Bottom of the lowest band, from local energies, in a simple cubic lattice with space group P4₃32

A particle in the infinite continuum has H = −∇² + V, where

V = −3 C₁
C₁ = sin 2x sin y + sin 2x cos z + cyclic

Lengths are in units of a/2π and energies of (2πħ/a)²/2m, for a cube of side a. Reciprocal vectors G = (h, j, l) have integer entries, and |G|² = h² + j² + l². Bound the least energy E₀, which is measured from V's mean. “+ cyclic” adds the two images, under x → y → z → x, of all the terms before it in its sum.

Bounds are rounded outwards (lower ones down, upper ones up). Percentages come from the printed numbers.

Term by term V ≥ −(3×6) = −18, and subdividing the cell proves V ≥ v = −12.8. To improve on E₀ ≥ −12.8, write H = (∇ + ∇S)†·(∇ + ∇S) + ε, with S real and periodic. Here ε = V + ∇²S − |∇S|² is the local energy of exp(−S). The first term is nonnegative and annihilates exp(−S), so min ε ≤ E₀ ≤ max ε (Barta).

Build S from C₁. Each symmetrized wave C below has −∇²C = tC, so its coefficient in ∇Cᵢ·∇Cⱼ is that in CᵢCⱼ times (tᵢ + tⱼ − t)/2.

wave | t | size at most
C₁ | 5 | 6
C₂ = sin(x + y) + sin(x − y) + cyclic | 2 | 6
C₃ = sin 2x cos y sin z + cyclic | 6 | 3
C₄ = sin 3x cos y − cos 3x sin z + cyclic | 10 | 6
C₅ = sin 2x sin 2y sin 2z | 12 | 1
C₆ = sin 3x sin 2y cos z − cos 3x sin y sin 2z + cyclic | 14 | 6
C₇ = cos 4x + cos 4y + cos 4z | 16 | 3
C₈ = cos 4x sin y cos z + cyclic | 18 | 3
C₉ = sin(3x + 3y) + sin(3x − 3y) + cyclic | 18 | 6
C₁₀ = cos 4x cos 2y − cos 4x cos 2z + cyclic | 20 | 6

C₁² = 3/2 + (3/4) C₂ + 2 C₃ + (1/2) C₄ + 3 C₅ + C₆ − (1/2) C₇ − C₈ − (1/4) C₉ + (1/4) C₁₀, so |∇C₁|² = 15/2 + 3 C₂ + 4 C₃ − 3 C₅ − 2 C₆ + (3/2) C₇ + 4 C₈ + C₉ − (5/4) C₁₀

For S = s₁C₁, ε has mean −7.5 s₁², and its terms include C₁ times −3 − 5 s₁.

The coefficient −0.6 would make ∇²S cancel V. Tuned for a term-by-term estimate, S = −0.18 C₁ gives
ε = −0.243 − 2.1 C₁ − 0.0972 C₂ − 0.1296 C₃ + 0.0972 C₅ + 0.0648 C₆ − 0.0486 C₇ − 0.1296 C₈ − 0.0324 C₉ + 0.0405 C₁₀.
The waves add up to at most 15.030 in size, so E₀ ≥ −15.28, which is no better than v.

Tuned for the true minimum, S = −0.33 C₁ gives
ε = −0.81675 − 1.35 C₁ − 0.3267 C₂ − 0.4356 C₃ + 0.3267 C₅ + 0.2178 C₆ − 0.16335 C₇ − 0.4356 C₈ − 0.1089 C₉ + 0.136125 C₁₀.
Subdivision proves −6.08 ≤ ε ≤ 5.8 everywhere.

Since min ε is concave in S, it can be maximized numerically, and then proved by subdivision. The listed waves join S in order of their terms' sizes in the last ε above. The shortfall is measured from the upper end of −4.080 ≤ E₀ ≤ −4.079, which Ritz's method and a Schur complement give in 604 fully symmetric functions (the ground state is positive, so it has that symmetry).

waves in S | rounded coefficient of C₁ | E₀ ≥ | relative shortfall | time
C₁ | −0.33 | −6.08 | 49% | 0.1 s
+ C₂, C₃ | −0.34 | −5.41 | 33% | 3.3 s
+ C₆, C₈, C₁₀ | −0.43 | −4.94 | 21% | 0.9 s
+ C₄, C₅, C₇, C₉ | −0.42 | −4.66 | 14% | 0.99 s

Add one wave to C₁ and optimize again, for six of the nine others. C₂ with a rounded coefficient of −0.099 gives E₀ ≥ −5.61 (removing 23% of the shortfall), C₃ with −0.15 gives −5.41 (33%), C₆ with 0.029 gives −5.67 (20%), C₈ with −0.055 gives −5.44 (32%), C₉ with −0.022 gives −5.60 (24%) and C₁₀ with 0.017 gives −5.30 (39%).

Second-order perturbation theory gives −3²×(3/2)/5 ≈ −2.700, which is provably too high, by about 34% of |E₀|.